H at 0.5 bohr from a dielectric: a lower bound from the local energy, built term by term

An electron is kept in z > 0 by a hard wall, and is at distance b from a nucleus B of charge 1, fixed on the z axis at z = 0.5. Its distance from B's mirror image A is a. The medium behind the wall gives each charge an image of −0.5 times that charge. E is the ground-state energy. In atomic units, without the constant Coulomb energy between A and B,
  H = −∇²/2 + V, with V = 1/(2a) − 1/b − 1/(8z).
A large variational calculation gives E ≈ −0.101081 (computed), and the continuum starts at −0.0078125. The task is to prove a lower bound without a basis set.

Use the prolate spheroidal coordinates λ = a + b and μ = a − b, and let p = λ² − μ², so that λ ≥ 1, 0 ≤ μ ≤ 1 and V = −1/(4λμ) − λ/p − 3μ/p. The lowest state is unique and has no nodes, so it is a function of λ and μ. With Δ = ∇²,
  |∇λ|² = 4(λ² − 1)/p, |∇μ|² = 4(1 − μ²)/p, ∇λ·∇μ = 0, Δλ = 8λ/p, Δμ = −8μ/p.

The local energy of φ = exp(−S) is
  W = Hφ/φ = V + ΔS/2 − |∇S|²/2.
For any state ψ of this form, integration by parts gives ⟨ψ|H − W|ψ⟩ = ∫|∇ψ − ψ∇φ/φ|²/2 ≥ 0, so E ≥ inf W (Barta's inequality). Here S must be finite inside the region. It may have cusps, but no kink across a surface, which would add a delta function to W. W is concave in the coefficients of S, so optimizing them is a convex problem with one constraint for each configuration, and only a few constraints are active. Adding a multiple of f to S changes W at the rate Δf/2 − ∇S·∇f. It can raise the best bound by at most its coefficient times the sum of these rates, weighted by the active constraints' Lagrange multipliers. Limits are for ε → 0⁺. Where W diverges, the constraint is that its leading coefficient is not negative, and the rates are those of that coefficient. The rates use the printed coefficients. Multipliers and optimized values are only computed. The multipliers add up to 1, apart from those where W diverges, and negligible ones are left out. “Proved” means that W ≥ the bound, with its denominators cleared, was verified rigorously for all configurations by Bernstein subdivision. Proved bounds are rounded down, and the gaps and their percentages come from the bounds and E as printed.

Start with S = αλ + βμ + γ ln(λμ), for which
  W = −2γ(λ² − 1)/(λ²p) − 2γ(1 − μ²)/(μ²p) − 1/(4λμ) + (4α − 1)λ/p − (4β + 3)μ/p − 2(γ/λ + α)²(λ² − 1)/p − 2(1 − μ²)(γ/μ + β)²/p.
With γ = −0.2, β = −0.6 and α = 0.44, E ≥ −0.45 is proved, which leaves a gap of 0.35 to the computed E.
At the optimum, the active constraints are:
  (1) λ = 1/ε + 1, μ = 2.4ε (far away): W → −2α² − 25γ²/72 − 25γ/72 − 5/48, multiplier 0.78
  (2) λ = 1, μ = 0.6 (between A and B, 0.20 from B): multiplier 0.22
Constraint (2) lies on λ = 1, where
  W = −2γ/μ² − 1/(4μ) + (4α − 1)/(1 − μ²) − (4β + 3)μ/(1 − μ²) − 2(γ/μ + β)².

Each new term comes from a scan of simple ones, with constants sized from the variational wave function. Every candidate in turn is added, with all the coefficients roughly optimized, and one is picked by how much of the gap it closes, with a penalty for a long Δf. The other candidates shown are sampled afterwards, favouring those that gain, but leaving out any that beat it or nearly tie. Pairs of the candidates shown are tried too, though some may be skipped. A pair is kept only if it looks clearly better than those tried that include the term picked and have no tiny coefficient. The search also tries dropping a term that it added earlier, or changing any constant in it. These tries are reported only when they are adopted.

Round 1. About 60 candidates are tried for a term δf, including these:
  f = ln(2 + λμ), Δf = 4(μ² − λ²)/(p(2 + λμ)²).
  f = μ², Δf = 8(1 − 3μ²)/p.
  f = μ²/λ, Δf = 8(1/λ − μ²/λ³ − 3μ²/λ)/p.
  f = ln(λ), Δf = 4(1/λ² + 1)/p.
  f = μ/λ, Δf = −8(μ/λ³ + μ/λ)/p.
With all the coefficients optimized again:
  f | rates at (1), (2) | weighted sum | best δ | bound
  ln(2 + λμ) | −0.028, 1.1 | 0.22 | 1.1 | −0.28
  μ² | 0, 4.0 | 0.88 | 0.23 | −0.32
  μ²/λ | 0, 1.7 | 0.37 | 0.089 | −0.41
  ln(λ) | 0, 6.3 | 1.4 | 0.56 | −0.13
  μ/λ | 0, −3.8 | −0.84 | −0.47 | −0.23
Keep ln(λ), so that S = αλ + βμ + γ ln(λμ) + δ ln(λ).
With δ = 0.55, γ = −0.73, β = −0.25 and α = 0.2, E ≥ −0.135 is proved, which leaves a gap of 0.034.
At the optimum, the active constraints are:
  (1) λ = 8.3, μ = 0.29 (4.0 from B): multiplier 0.86
  (2) λ = 2.7, μ = 1 (on the axis, 0.85 from B): multiplier 0.14
  (3) λ = 1 + ε, μ = 1 (at B): εW → 2α − 2β + 2δ − 2, multiplier 0.013
Constraint (2) lies on μ = 1, where
  W = −2(γ + δ)/λ² − 1/(4λ) − (4β − 4δ + 3)/(λ² − 1) + (4α − 1)λ/(λ² − 1) − 2(γ/λ + δ/λ + α)².

Round 2. About 60 candidates are tried for a term ηf, including these:
  f = ln(300 + λ² − μ²), Δf = (16(λ² − μ² − λ⁴ + μ⁴)/(300 + λ² − μ²)² − 8(2 − 3λ² − 3μ²)/(300 + λ² − μ²))/p.
  f = ln(30 + λ² − μ²), Δf = (16(λ² − μ² − λ⁴ + μ⁴)/(30 + λ² − μ²)² − 8(2 − 3λ² − 3μ²)/(30 + λ² − μ²))/p.
  f = λ/(30 + λ), Δf = (8λ/(30 + λ) + 8(1 − 2λ²)/(30 + λ)² + 8(λ³ − λ)/(30 + λ)³)/p.
  f = λμ, Δf = 0.
With all the coefficients optimized again:
  f | rates at (1), (2), (3) | weighted sum | best η | bound
  ln(300 + λ² − μ²) | −0.0036, 0.037, 0.027 | 0.0024 | 0.44 | −0.134
  ln(30 + λ² − μ²) | −0.0542, 0.277, 0.267 | −0.0044 | −0.094 | −0.134
  λ/(30 + λ) | −0.0066, 0.030, 0.062 | −0.00067 | −0.93 | −0.134
  λμ | 1.0, −0.53, 0 | 0.79 | 0.034 | −0.114
Keep λμ, so that S = αλ + βμ + γ ln(λμ) + δ ln(λ) + ηλμ.
With η = 0.034, δ = 0.53, γ = −0.86, β = −0.28 and α = 0.19, E ≥ −0.1149 is proved, which leaves a gap of 0.014.
At the optimum, the active constraints are:
  (1) λ = 6.7, μ = 1 (on the axis, 2.9 from B): multiplier 0.705
  (2) λ = 6.5, μ = 0.29 (3.1 from B): multiplier 0.29
  (3) λ = 1, μ = 0.56 (between A and B, 0.22 from B): multiplier 0.005
  (4) λ = 1 + ε, μ = 1 (at B): εW → 2α − 2β + 2δ − 2, multiplier 0.012

Round 3. About 55 candidates are tried for a term ζf, including these:
  f = ln(50 + λ²μ²), Δf = −8(λ²μ² − 50)/(50 + λ²μ²)².
  f = λμ², Δf = 8(λ − 2λμ²)/p.
  f = ln(200 + λ²μ²), Δf = −8(λ²μ² − 200)/(200 + λ²μ²)².
  f = λμ⁴, Δf = 24λ(2μ² − 3μ⁴)/p.
  f = λ², Δf = 8(3λ² − 1)/p. It makes ε²W → −8ζ² at λ = 1/ε + 1, μ = 1, so ζ = 0.
  f = 1/(10 + λ − μ), Δf = −80/((10 + λ − μ)³(λ − μ)).
  f = λμ³, Δf = 8λ(3μ − 5μ³)/p.
With all the coefficients optimized again:
  f | rates at (1), (2), (3), (4) | weighted sum | best ζ | bound
  ln(50 + λ²μ²) | −0.096, 0.17, 0.24, 0 | −0.017 | −0.096 | −0.1134
  λμ² | −1.3, 1.5, 10, −2 | −0.46 | −0.018 | −0.1085
  ln(200 + λ²μ²) | −0.028, 0.047, 0.060, 0 | −0.0058 | −0.23 | −0.1138
  λμ⁴ | −2.5, 0.43, 11, −6 | −1.7 | −0.0046 | −0.1097
  1/(10 + λ − μ) | 0.0010, 0.0017, −0.015, −0.04 | 0.00064 | 5.2 | −0.1119
  λμ³ | −1.9, 0.88, 11, −4 | −1.1 | −0.0074 | −0.1090
Keep λμ², so that S = αλ + βμ + γ ln(λμ) + δ ln(λ) + ηλμ + ζλμ².
With ζ = −0.018, η = 0.06, δ = 0.6, γ = −0.944, β = −0.203 and α = 0.18, E ≥ −0.1088 is proved, which leaves a gap of 0.0077.
At the optimum, the active constraints are:
  (1) λ = 7.1, μ = 0.81 (3.1 from B): multiplier 0.878
  (2) λ = 5.4, μ = 0.3 (2.6 from B): multiplier 0.12
  (3) λ = 1, μ = 0.3 (between A and B, 0.35 from B): multiplier 0.002
  (4) λ = 1 + ε, μ = 1 (at B): εW → 2α − 2β + 2δ − 2ζ − 2, multiplier 0.02

Round 4. About 55 candidates are tried for a term κf, including these:
  f = λ/(3 + λ), Δf = (8λ/(3 + λ) + 8(1 − 2λ²)/(3 + λ)² + 8(λ³ − λ)/(3 + λ)³)/p.
  f = ln(3 + λ + μ), Δf = (8(λ − μ)/(3 + λ + μ) + 4(μ² − λ²)/(3 + λ + μ)²)/p.
  f = 1/λ, Δf = −8/(λ³p).
  f = μ²/λ.
  f = 1/(10 + λ + μ), Δf = −80/((10 + λ + μ)³(λ + μ)).
With all the coefficients optimized again:
  f | rates at (1), (2), (3), (4) | weighted sum | best κ | bound
  λ/(3 + λ) | −0.0144, −0.00988, 0.824, 0.375 | −0.0047 | −0.95 | −0.1047
  ln(3 + λ + μ) | −0.029, 0.040, 3.7, 0 | −0.013 | −0.27 | −0.1059
  1/λ | 0.013, 0.017, −4.4, −2 | −0.035 | −0.15 | −0.1044
  μ²/λ | 0.0048, 0.063, 11, −6 | −0.086 | −0.034 | −0.1068
  1/(10 + λ + μ) | 0.0011, −0.0013, −0.12, 0 | 0.00057 | 7.6 | −0.1053
Keep 1/λ, so that S = αλ + βμ + γ ln(λμ) + δ ln(λ) + ηλμ + ζλμ² + κ/λ.
With κ = −0.15, ζ = −0.02, η = 0.062, δ = 0.48, γ = −0.959, β = −0.1777 and α = 0.1864, E ≥ −0.1045 is proved, which leaves a gap of 0.0034.
At the optimum, the active constraints are:
  (1) λ = 6.7, μ = 0.78 (3.0 from B): multiplier 0.77
  (2) λ = 1/ε + 1, μ = 1 (far away, on the axis): W → −2α² − 4αζ − 4αη − 2ζ² − 4ζη − 2η², multiplier 0.13
  (3) λ = 4, μ = 0.29 (1.9 from B): multiplier 0.09
  (4) λ = 1.5, μ = 1 (on the axis, 0.25 from B): multiplier 0.01

Round 5. About 50 candidates are tried for a term νf, including these:
  f = μ/(3 + λ), Δf = (−8μ/(3 + λ) − 8λμ/(3 + λ)² + 8μ(λ² − 1)/(3 + λ)³)/p.
  f = 1/(1.5 + μ), Δf = (8μ/(1.5 + μ)² + 8(1 − μ²)/(1.5 + μ)³)/p.
  f = μ²/(3 + λ), Δf = (8(1 − 3μ²)/(3 + λ) − 8λμ²/(3 + λ)² + 8μ²(λ² − 1)/(3 + λ)³)/p.
  f = μ/(10 + λ), Δf = (−8μ/(10 + λ) − 8λμ/(10 + λ)² + 8μ(λ² − 1)/(10 + λ)³)/p.
The rates are left out, because not all their weighted sums are reliable.
With all the coefficients optimized again:
  f | best ν | bound
  μ/(3 + λ) | −0.30 | −0.1039
  1/(1.5 + μ) | −0.60 | −0.1031
  μ²/(3 + λ) | −0.15 | −0.1033
  μ/(10 + λ) | −2.4 | −0.1038
Keep 1/(1.5 + μ), so that S = αλ + βμ + γ ln(λμ) + δ ln(λ) + ηλμ + ζλμ² + κ/λ + ν/(1.5 + μ).
With ν = −0.6, κ = −0.13, ζ = −0.013, η = 0.053, δ = 0.5, γ = −0.99, β = −0.27 and α = 0.187, E ≥ −0.10314 is proved, which leaves a gap of 0.0021.

In all, S = 0.187λ − 0.27μ − 0.99 ln(λμ) + 0.5 ln(λ) + 0.053λμ − 0.013λμ² − 0.13/λ − 0.6/(1.5 + μ)
gives E ≥ −0.10314. The gap is 0.59% of the first one, and 2.2% of the binding energy. Optimized, all the terms give −0.1031, and leaving out one that was added earlier would give:
  without ln(λ): −0.139
  without λμ: −0.122
  without λμ²: −0.1073
  without 1/λ: −0.1070